Local energies for the quantum Fredrickson–Andersen model on a triangle with a tail

The bonds ⟨ij⟩ are 1–2, 1–3, 2–3, 3–4. Each site is 0 or 1 (excited, at energy δ), and at least one is excited. A site flips with amplitude −g times its number of excited neighbours. Enclose the lowest eigenvalue E₀ for
  (a) g = 2; δ = 1
  (b) g = 1 on site 4 and 3 elsewhere; δ = 4 on site 3, 12 on site 4 and 1 elsewhere

Bounds are rounded outwards (lower ones down, upper ones up). Percentages come from the rounded numbers as printed.

(a) No off-diagonal element is positive, so by Perron–Frobenius some ground state is nonnegative and has every symmetry. Up to the site permutation (1 2), the amplitudes (with their weights) are ψ₁ on 1000 (2), ψ₂ on 0010 (1), ψ₃ on 0001 (1), ψ₄ on 1100 (1), ψ₅ on 1010 (2), ψ₆ on 1001 (2), ψ₇ on 0011 (1), ψ₈ on 1110 (1), ψ₉ on 1101 (1), ψ₁₀ on 1011 (2), ψ₁₁ on 1111 (1). The weight w counts the configurations that share an amplitude. H is symmetric for the squared norm Σ wψ², and ⟨H⟩ = Σ wψ(Hψ)/Σ wψ². On the amplitudes, H acts as
  (Hψ)₁ = ψ₁ − 2ψ₄ − 2ψ₅
  (Hψ)₂ = ψ₂ − 4ψ₅ − 2ψ₇
  (Hψ)₃ = ψ₃ − 2ψ₇
  (Hψ)₄ = −4ψ₁ + 2ψ₄ − 4ψ₈
  (Hψ)₅ = −2ψ₁ − 2ψ₂ + 2ψ₅ − 4ψ₈ − 2ψ₁₀
  (Hψ)₆ = 2ψ₆ − 2ψ₉ − 4ψ₁₀
  (Hψ)₇ = −2ψ₂ − 2ψ₃ + 2ψ₇ − 4ψ₁₀
  (Hψ)₈ = −4ψ₄ − 8ψ₅ + 3ψ₈ − 2ψ₁₁
  (Hψ)₉ = −4ψ₆ + 3ψ₉ − 6ψ₁₁
  (Hψ)₁₀ = −2ψ₅ − 4ψ₆ − 2ψ₇ + 3ψ₁₀ − 4ψ₁₁
  (Hψ)₁₁ = −2ψ₈ − 6ψ₉ − 8ψ₁₀ + 4ψ₁₁
The row sums are −3, −5, −1, −6, −8, −4, −6, −11, −7, −9, −12, so E₀ ≥ −12 (Gershgorin).

For any positive ψ, the lowest level is a weighted average of the entry-by-entry ratios Hψ/ψ, as the overlap of ψ with that nonnegative ground state shows. So the least ratio is a lower bound (Barta), while ⟨H⟩ is an upper bound. ψ = (2, 2, 1, 3, 3, 2, 2, 4, 3, 3, 4) gives Hψ = (−10, −14, −3, −18, −24, −14, −14, −32, −23, −25, −34), with ratios of about −5, −7, −3, −6, −8, −7, −7, −8, −7.67, −8.33, −8.5. The least gives E₀ ≥ −17/2 = −8.5, and ⟨H⟩ = (−40 − 28 − 3 − 54 − 144 − 56 − 28 − 128 − 69 − 150 − 136)/(8 + 4 + 1 + 9 + 18 + 8 + 4 + 16 + 9 + 18 + 16) = −836/111 ≤ −7.5315.

ψ = (3, 5, 2, 5, 7, 5, 5, 9, 8, 8, 11) gives Hψ = (−21, −33, −8, −38, −54, −38, −36, −71, −62, −64, −86), with ratios of about −7, −6.6, −4, −7.6, −7.71, −7.6, −7.2, −7.89, −7.75, −8, −7.82. The least gives E₀ ≥ −8, and ⟨H⟩ = (−126 − 165 − 16 − 190 − 756 − 380 − 180 − 639 − 496 − 1024 − 946)/(18 + 25 + 4 + 25 + 98 + 50 + 25 + 81 + 64 + 128 + 121) = −4918/639 ≤ −7.6964.

Hence −8 ≤ E₀ ≤ −7.6964, a gap of 3.5% of the trial energy's depth below the best unsymmetrized configuration (at 1). Numerically (uncertified) E₀ ≈ −7.7225, so the lower bound has 91% of the slack.

(b) Now
  (Hψ)₁ = ψ₁ − 3ψ₄ − 3ψ₅
  (Hψ)₂ = 4ψ₂ − 6ψ₅ − ψ₇
  (Hψ)₃ = 12ψ₃ − 3ψ₇
  (Hψ)₄ = −6ψ₁ + 2ψ₄ − 6ψ₈
  (Hψ)₅ = −3ψ₁ − 3ψ₂ + 5ψ₅ − 6ψ₈ − ψ₁₀
  (Hψ)₆ = 13ψ₆ − 3ψ₉ − 6ψ₁₀
  (Hψ)₇ = −ψ₂ − 3ψ₃ + 16ψ₇ − 6ψ₁₀
  (Hψ)₈ = −6ψ₄ − 12ψ₅ + 6ψ₈ − ψ₁₁
  (Hψ)₉ = −6ψ₆ + 14ψ₉ − 9ψ₁₁
  (Hψ)₁₀ = −ψ₅ − 6ψ₆ − 3ψ₇ + 17ψ₁₀ − 6ψ₁₁
  (Hψ)₁₁ = −ψ₈ − 9ψ₉ − 12ψ₁₀ + 18ψ₁₁
The row sums are −5, −3, 9, −10, −8, 4, 6, −13, −1, 1, −4, so E₀ ≥ −13.

ψ = (4, 2, 1, 6, 4, 1, 1, 6, 2, 1, 2) gives Hψ = (−26, −17, 9, −48, −35, 1, 5, −50, 4, −8, 0), with ratios of about −6.5, −8.5, 9, −8, −8.75, 1, 5, −8.33, 2, −8, 0. The least gives E₀ ≥ −35/4 = −8.75, and ⟨H⟩ = (−208 − 34 + 9 − 288 − 280 + 2 + 5 − 300 + 8 − 16)/(32 + 4 + 1 + 36 + 32 + 2 + 1 + 36 + 4 + 2 + 4) = −551/77 ≤ −7.1558.

ψ = (9, 6, 1, 15, 11, 1, 1, 16, 2, 2, 3) gives Hψ = (−69, −43, 9, −120, −88, −5, −5, −129, −5, −4, −4), with ratios of about −7.67, −7.17, 9, −8, −8, −5, −5, −8.06, −2.5, −2, −1.33. The least gives E₀ ≥ −129/16 = −8.0625, and ⟨H⟩ = (−1242 − 258 + 9 − 1800 − 1936 − 10 − 5 − 2064 − 10 − 16 − 12)/(162 + 36 + 1 + 225 + 242 + 2 + 1 + 256 + 4 + 8 + 9) = −3672/473 ≤ −7.7632.

Hence −8.0625 ≤ E₀ ≤ −7.7632, a gap of 3.4% of the trial energy's depth below the best unsymmetrized configuration (at 1). Numerically E₀ ≈ −7.8688, so the lower bound has 65% of the slack.